Quantum energy of scalar vibrations on the triangular lattice with two types of bond at T = 1/10

The infinite triangular lattice has sites A, B and C in each cell (r₁,r₂). With a bare letter meaning cell 0, the bonds of type 1 are the translates of A–B, A–B(−1,0), A–B(0,−1), A–C, A–C(0,−1) and A–C(1,−1); those of type 2 are the translates of B–C, B–C(1,0) and B–C(1,−1). Each site has one displacement u, with mass 4 on A and 1 on B, C. Bonds have energy ½κ(u − u′)², with κ = 2 on type 1 and 1 on type 2. With ħ and Boltzmann's constant 1, bound W, the excess of the quantum over the classical mean energy per mode.

Bounds are rounded outwards (lower ones down, upper ones up), and the gaps between them come from the printed numbers.

W is the mean of g = T(y coth y − 1), y = 5√x, over the eigenvalues x = ω² of D, the matrix of force constants with each row divided by the mass of its site. As a sum of 2Tx/(x + ν²) over Matsubara frequencies ν, g(x) has derivatives of alternating sign. The absolute entries of D map the site weights (1, 3, 3) to (12, 42, 42), at most 14 times as much, so x ≤ 14.

Site A has six springs of 2 to mass 1, so Dᵢᵢ = 3 and (D²)ᵢᵢ = 3² + 6×1 = 15.
Each of the two sites B and C has three springs of 2 to mass 4 and three springs of 1 to mass 1, so Dᵢᵢ = 9 and (D²)ᵢᵢ = 9² + 3×1 + 3×1 = 87.

For k = 0, 1, …, the moments mₖ = ⟨xᵏ⟩ begin 1, 7, 63, 609, 6063, 61497, 633273, 6608679. The means of (14 − x)xᵏ begin 7, 35, 273, 2463, 23385, 227685.

A Gauss, Radau or Lobatto rule replaces the spectrum by a few weighted nodes with the same moments up to order K, fixing none, one or both ends of x's range as nodes. The others are the roots of a polynomial that is orthogonal under the weight which vanishes at those ends. The rule integrates a Hermite interpolant of g, whose remainder has one sign, so rules with a node at 0 give lower bounds and the others upper bounds.
K = 1: Lobatto gives (1/2) g(0) + (1/2) g(14), so W ≥ 0.885.
   Gauss gives g(7), so W ≤ 1.223.
K = 2: Radau gives (2/9) g(0) + (7/9) g(9), so W ≥ 1.088.
   Radau gives (7/9) g(5) + (2/9) g(14) ≈ 0.792 + 0.394, so W ≤ 1.186.
K = 3: Lobatto gives (7/39) g(0) + (875/1209) g(39/5) + (3/31) g(14) ≈ 0 + 0.938 + 0.171, so W ≥ 1.109.
   Gauss, from the roots of x² − 12x + 21, gives 0.3709 g(6 − √15) + 0.6291 g(6 + √15) ≈ 0.2334 + 0.9254, so W ≤ 1.159.
K = 4: Radau, from the roots of 7x² − 97x + 264, gives (13/132) g(0) + 0.3333 g((97 − √2017)/14) + 0.56825 g((97 + √2017)/14) ≈ 0 + 0.2881 + 0.8478, so W ≥ 1.135.
   Radau, from the roots of 49x² − 549x + 834, gives 0.332794 g(1.8123) + 0.638863 g(9.3918) + (39/1376) g(14) ≈ 0.191 + 0.915 + 0.050, so W ≤ 1.156.
K = 5: Lobatto, from the roots of 973x² − 12173x + 26478, gives 0.06723 g(0) + 0.3081 g(2.803) + 0.6079 g(9.708) + (131/7794) g(14) ≈ 0 + 0.227 + 0.886 + 0.030, so W ≥ 1.143.
   Gauss, from the roots of 91x³ − 1785x² + 9720x − 11004, gives 0.2889 g(1.527) + 0.3160 g(7.430) + 0.39509 g(10.658) ≈ 0.1496 + 0.3991 + 0.6054, so W ≤ 1.155.
K = 6: Radau, from the roots of 3668x³ − 79723x² + 499513x − 736728, gives 0.03919 g(0) + 0.288344 g(2.12531) + 0.4170315 g(8.529109) + 0.2554326 g(11.08031) ≈ 0 + 0.181346 + 0.567260 + 0.399587, so W ≥ 1.1481.
   Radau, from the roots of 24920x³ − 434399x² + 2052099x − 2087214, gives 0.26401 g(1.3973) + 0.20075 g(5.9356) + 0.5264754 g(10.09884) + 0.008767 g(14) ≈ 0.12964 + 0.22447 + 0.78389 + 0.01552, so W ≤ 1.1536.

Gaps are relative to the last row's midpoint, W ≈ 1.15, and some odd K are skipped.
K | W ≥ | W ≤ | gap/W
6 | 1.1481 | 1.1536 | 0.48%
7 | 1.1486 | 1.1521 | 0.30%
8 | 1.1495 | 1.1518 | 0.20%
10 | 1.15071 | 1.15149 | 0.068%
12 | 1.15086 | 1.15122 | 0.031%
14 | 1.15102 | 1.15117 | 0.013%
16 | 1.151054 | 1.151124 | 0.0061%
18 | 1.151081 | 1.151110 | 0.0025%
20 | 1.151087 | 1.151102 | 0.0013%
These rules and 20 exact moments took 0.2 s. The Wigner–Kirkwood series begins 35/6 − 175/2 + 18125/9 − 6315625/126 ≈ −48192, with growing terms. At K = 8, knowing only x ≤ 28 gives W ≤ 1.1520, and having no ceiling W ≤ 1.1521, which multiply the gap by 1.1 and 1.1.

The derivatives of √x and ln x alternate too, so the K = 20 rules put the zero-point energy per mode at 1.25053 ≤ ⟨ω⟩/2 ≤ 1.25091. For the classical free energy T⟨ln(ω/T)⟩ they give only the upper bound 0.3131, since the lower rule has a node at ω = 0.